A ladder of bounds on the lowest ¹A₁, ³A₁ and ³B₂ levels of BH₃⁶⁺ (triangle with a long tail, R = 1.25 bohr)

Two electrons move in the continuum around fixed nuclei: H(1), H(2) and H(3) form an equilateral triangle of side R, and B is a distance 2R beyond H(3), on the line from the triangle's centre, where R = 1.25. In atomic units Ĥ = h₁ + h₂ + 1/r₁₂, with h = −∇²/2 − 1/r_H(1) − 1/r_H(2) − 1/r_H(3) − 5/r_B. Energies omit the nuclear repulsion, 3·1/1.25 + 5/2.5 + 2·5/3.637 ≈ 7.150. The point group is C2v, with H(1) at (0, 0.63, −2.37), H(2) at (0, −0.63, −2.37), H(3) at (0, 0, −1.29) and B at (0, 0, 1.21). In each of the sectors ¹A₁ (totally symmetric), ³A₁ and ³B₂ (transforming like y), the levels are E₀ ≤ E₁ ≤ …, with each multiplet counted once. Enclose E₀.

Bounds are rounded outwards (lower ones and ρ down, upper ones up). Percentage gaps come from the printed numbers.

The simplest bound unites the centres. With the hydrogen-like g_A = −∇²/2 − 8/r_A, h = (1/8)g_H(1) + (1/8)g_H(2) + (1/8)g_H(3) + (5/8)g_B, so dropping the repulsion and filling each g's shells gives at least −64 for singlets (1s²) and −40 for triplets (1s 2s). The states of h below −1.91 are counted by the eigenvalues above 1 of its Birman–Schwinger kernel. Expanding that in 1540 Sturmians, with a bound on the rest, shows that eigenvalue number 19 is at most 0.957, so there are only 18: 9×a₁ + 4×b₂ + 4×b₁ + a₂. Gaussian orbitals |i⟩ approximate those, and 8×a₁ + 3×b₂ + 3×b₁ + a₂ more allow for correlation. Bounds on their residuals prove h ≥ Σ eᵢ|i⟩⟨i| − 1.91(1 − P), where P projects on all 33. These are the main ones used below, with their radius about the centre of charge, their mean inverse distance from each kind of centre (which shows where they sit) and their e:

orbital | √⟨r²⟩ | ⟨1/r_H(1)⟩ | ⟨1/r_H(3)⟩ | ⟨1/r_B⟩ | e
1a₁ | 1.25 | 0.28 | 0.40 | 5.00 | −13.451
2a₁ | 1.18 | 0.40 | 0.68 | 1.07 | −4.363
1b₂ | 1.57 | 0.28 | 0.40 | 1.25 | −4.062
3a₁ | 2.0 | 0.24 | 0.32 | 1.27 | −3.919
4a₁ | 2.0 | 0.93 | 1.18 | 0.50 | −3.823
5a₁ | 2.2 | 0.81 | 0.84 | 0.52 | −2.781
2b₂ | 2.2 | 0.63 | 0.67 | 0.43 | −2.730
3b₂ | 2.4 | 0.63 | 0.53 | 0.49 | −2.258
4b₂ | 2.9 | 0.23 | 0.30 | 0.58 | −2.108

¹A₁ has 17·18/2 (a₁⊗a₁) + 7·8/2 (b₂⊗b₂) + 7·8/2 (b₁⊗b₁) + 2·3/2 (a₂⊗a₂) = 212 configurations. ³A₁ has 17·16/2 (a₁⊗a₁) + 7·6/2 (b₂⊗b₂) + 7·6/2 (b₁⊗b₁) + 2·1/2 (a₂⊗a₂) = 179 configurations. ³B₂ has 17·7 (a₁⊗b₂) + 7·2 (b₁⊗a₂) = 133 configurations. Without repulsion a configuration has its bare energy, the sum of its e. A state with an electron outside P is only known to lie above −13.451 − 1.91 = −15.361, a ceiling on every bound from these orbitals. Bazley's projection restores part of the repulsion: by Cauchy–Schwarz, 1/r₁₂ is at least the operator that is (Q r₁₂ Q)⁻¹ on a set Q of configurations and 0 elsewhere, so that replacement lowers every level.

Alone in Q, a configuration is lifted by 1/⟨r₁₂⟩, which is less than its true ⟨1/r₁₂⟩, while the others stay at their bare energies. The lowest few are:

sector | configuration | bare | ⟨r₁₂⟩ | bare + 1/⟨r₁₂⟩ | ⟨1/r₁₂⟩
¹A₁ | (1a₁)² | −13.451 − 13.451 = −26.902 | 0.4375 | −24.62 | 3.13
¹A₁ | 1a₁ 2a₁ | −13.451 − 4.363 = −17.814 | 1.364 | −17.08 | 1.06
¹A₁ | 1a₁ 3a₁ | −13.451 − 3.919 = −17.370 | 1.120 | −16.48 | 1.24
¹A₁ | 1a₁ 4a₁ | −13.451 − 3.823 = −17.274 | 2.804 | −16.92 | 0.501
³A₁ | 1a₁ 2a₁ | −13.451 − 4.363 = −17.814 | 1.394 | −17.10 | 0.916
³A₁ | 1a₁ 3a₁ | −13.451 − 3.919 = −17.370 | 1.155 | −16.50 | 1.04
³A₁ | 1a₁ 4a₁ | −13.451 − 3.823 = −17.274 | 2.812 | −16.92 | 0.462
³A₁ | 1a₁ 5a₁ | −13.451 − 2.781 = −16.232 | 2.859 | −15.88 | 0.478
³B₂ | 1a₁ 1b₂ | −13.451 − 4.062 = −17.513 | 1.076 | −16.58 | 1.13
³B₂ | 1a₁ 2b₂ | −13.451 − 2.730 = −16.181 | 2.821 | −15.83 | 0.419
³B₂ | 1a₁ 3b₂ | −13.451 − 2.258 = −15.709 | 2.790 | −15.35 | 0.474
³B₂ | 1a₁ 4b₂ | −13.451 − 2.108 = −15.559 | 2.265 | −15.12 | 0.559

With Q made of all configurations of the lowest orbitals (42 s in all), each sector's first two levels are bounded as follows:

orbitals | size of Q in ¹A₁ | E₀ ≥ | E₁ ≥ | size of Q in ³A₁ | E₀ ≥ | E₁ ≥ | size of Q in ³B₂ | E₀ ≥ | E₁ ≥
1 | 1 | −24.617 | −17.814 | 0 | −17.814 | −17.370 | 0 | −17.513 | −16.181
2 | 3 | −24.596 | −17.370 | 1 | −17.370 | −17.274 | 0 | −17.513 | −16.181
3 | 4 | −24.594 | −17.370 | 1 | −17.370 | −17.274 | 2 | −16.582 | −16.181
4 | 5 | −24.592 | −17.370 | 1 | −17.370 | −17.274 | 2 | −16.582 | −16.181
6 | 12 | −24.548 | −17.120 | 6 | −17.134 | −16.786 | 4 | −16.578 | −16.181
9 | 21 | −24.542 | −17.119 | 12 | −17.133 | −16.758 | 10 | −16.572 | −15.818
13 | 38 | −24.535 | −17.114 | 25 | −17.128 | −16.752 | 23 | −16.564 | −15.811
18 | 66 | −24.525 | −17.114 | 48 | −17.128 | −16.750 | 40 | −16.545 | −15.811
25 | 124 | −24.451 | −17.106 | 99 | −17.120 | −16.724 | 75 | −16.505 | −15.805
33 | 212 | −24.130 | −17.095 | 179 | −17.114 | −16.704 | 133 | −16.471 | −15.802

For a normalized ψ of K symmetrized correlated Gaussians, λ = ⟨Ĥ⟩ is an upper bound and r = (Ĥ − λ)ψ is the residual. If λ < ρ ≤ E₁, then (Ĥ − E₀)(Ĥ − ρ) ≥ 0, which gives Temple's E₀ ≥ λ − ‖r‖²/(ρ − λ). Even with half its kinetic energy, h is certified to stay above −30. So with T the electrons' kinetic energy and any s > 0, Ĥ + c ≥ (T + s)/2 for c = 60 + s/2. Dividing the product by Ĥ + c discounts the residual's short wavelengths, and gives the weighted bound E₀ ≥ λ − μ(ρ + c)/(ρ − λ) for a certified μ ≥ 2⟨r|(T + s)⁻¹|r⟩. Both norms are rounded up far enough to cover the rounding of λ.

¹A₁ has ρ = −17.095, s = 20 and c = 70:

K | λ | ‖r‖² | μ | Temple's bound | weighted bound | seconds
1 | −21.711 | 339 | 3.72 | −95.2 | −64.347 | 0.03
2 | −23.406 | 299 | 1.10 | −70.8 | −32.628 | 0.04
4 | −23.813 | 187 | 0.260 | −51.7 | −25.861 | 0.09
8 | −23.918 | 97.7 | 0.0328 | −38.3 | −24.173 | 0.2
16 | −23.9309 | 30.1 | 0.00225 | −28.34 | −23.9484 | 0.5
32 | −23.931804 | 11.0 | 0.000126 | −25.55 | −23.932780 | 1.3
64 | −23.9318500 | 3.94 | 4.60×10⁻⁶ | −24.509 | −23.9318856 | 5.0

In the last row ρ − λ = 6.8368500, so the weighted bound subtracts 4.60×10⁻⁶·52.905/6.8368500 ≤ 0.0000356.

³A₁ has ρ = −16.704, s = 20 and c = 70:

K | λ | ‖r‖² | μ | Temple's bound | weighted bound | seconds
4 | −16.909 | 85.3 | 0.0921 | −433.1 | −40.854 | 0.08
8 | −17.001 | 55.1 | 0.0769 | −202.6 | −30.801 | 0.2
16 | −17.085 | 54.6 | 0.0339 | −160.4 | −21.828 | 0.5
32 | −17.1059 | 25.8 | 0.00667 | −81.4 | −17.9905 | 1.4
64 | −17.1090 | 10.6 | 0.000673 | −43.3 | −17.1976 | 3.6
128 | −17.10930 | 4.75 | 6.33×10⁻⁵ | −28.9 | −17.11763 | 12
256 | −17.10932 | 2.87 | 1.10×10⁻⁵ | −24.20 | −17.11077 | 53

In the last row ρ − λ = 0.40532, so the weighted bound subtracts 1.10×10⁻⁵·53.296/0.40532 ≤ 0.00145.

³B₂ has ρ = −15.802, s = 20 and c = 70:

K | λ | ‖r‖² | μ | Temple's bound | weighted bound | seconds
4 | −16.317 | 128 | 0.232 | −264.9 | −40.733 | 0.1
8 | −16.437 | 73.3 | 0.0417 | −131.9 | −19.997 | 0.3
16 | −16.457 | 31.8 | 0.00624 | −65.1 | −16.974 | 0.7
32 | −16.4609 | 13.9 | 0.000937 | −37.6 | −16.5380 | 1.9
64 | −16.4613 | 6.17 | 0.000149 | −25.82 | −16.4736 | 5.3
128 | −16.46144 | 3.90 | 3.08×10⁻⁵ | −22.38 | −16.46398 | 14
256 | −16.461453 | 3.27 | 7.91×10⁻⁶ | −21.43 | −16.462104 | 58

In the last row ρ − λ = 0.659453, so the weighted bound subtracts 7.91×10⁻⁶·54.198/0.659453 ≤ 0.000651.

Here are the lower bounds together. In brackets is each one's gap to the best upper bound, relative to the ionization energy (the ion's ground energy, from a separate trial function, less this level's upper bound: −13.450 + 23.931 = 10.481 for ¹A₁, −13.450 + 17.109 = 3.659 for ³A₁, −13.450 + 16.461 = 3.011 for ³B₂).

method | ¹A₁ | ³A₁ | ³B₂
united centres | −64 (382%) | −40 (626%) | −40 (782%)
bare | −26.902 (28%) | −17.814 (19%) | −17.513 (35%)
Bazley, one configuration | −24.617 (6.5%) | −17.370 (7.1%) | −16.584 (4.1%)
Bazley, 33 orbitals | −24.130 (1.9%) | −17.114 (0.13%) | −16.471 (0.32%)
Temple | −24.509 (5.5%) | −24.20 (194%) | −21.43 (165%)
weighted | −23.9318856 (0.00034%) | −17.11077 (0.040%) | −16.462104 (0.022%)
E₀ ∈ | [−23.9318856, −23.9318500] | [−17.11077, −17.10932] | [−16.462104, −16.461453]

³A₁ − ¹A₁ is in [6.8210800, 6.8225656], and the first row whose bound on ³A₁ proves that order is "bare". ³B₂ − ¹A₁ is in [7.4697460, 7.4704326], and the first row whose bound on ³B₂ proves that order is "bare". Adding at least 7.149 for the centres puts ¹A₁ above −16.783, at least 5.189 above separated ground-state B³⁺ + H⁺ + H⁺ + H⁺ (at most −(5 − 5/16)² ≤ −21.972, by a screened 1s² trial function). Adding at least 7.149 for the centres puts ³A₁ above −9.962, at least 3.038 above separated ground-state B⁴⁺ + H + H⁺ + H⁺ (−25/2 − 1/2 = −13). The lowest triplet is ³A₁, as the same methods give ³B₁ ≥ −16.469, ³B₂ ≥ −16.462104 and at least −15.361 in every other sector. The last trial functions have these means, which are not bounds (Σ runs over the electrons, and equivalent centres are averaged):

state | kinetic energy | r₁₂ | 1/r₁₂ | Σ1/r_H(1) | Σ1/r_H(3) | Σ1/r_B
¹A₁ | 22.028 | 0.483 | 2.814 | 0.550 | 0.801 | 9.374
³A₁ | 13.623 | 2.50 | 0.492 | 1.041 | 1.538 | 5.521
³B₂ | 14.575 | 1.28 | 0.964 | 0.559 | 0.804 | 6.016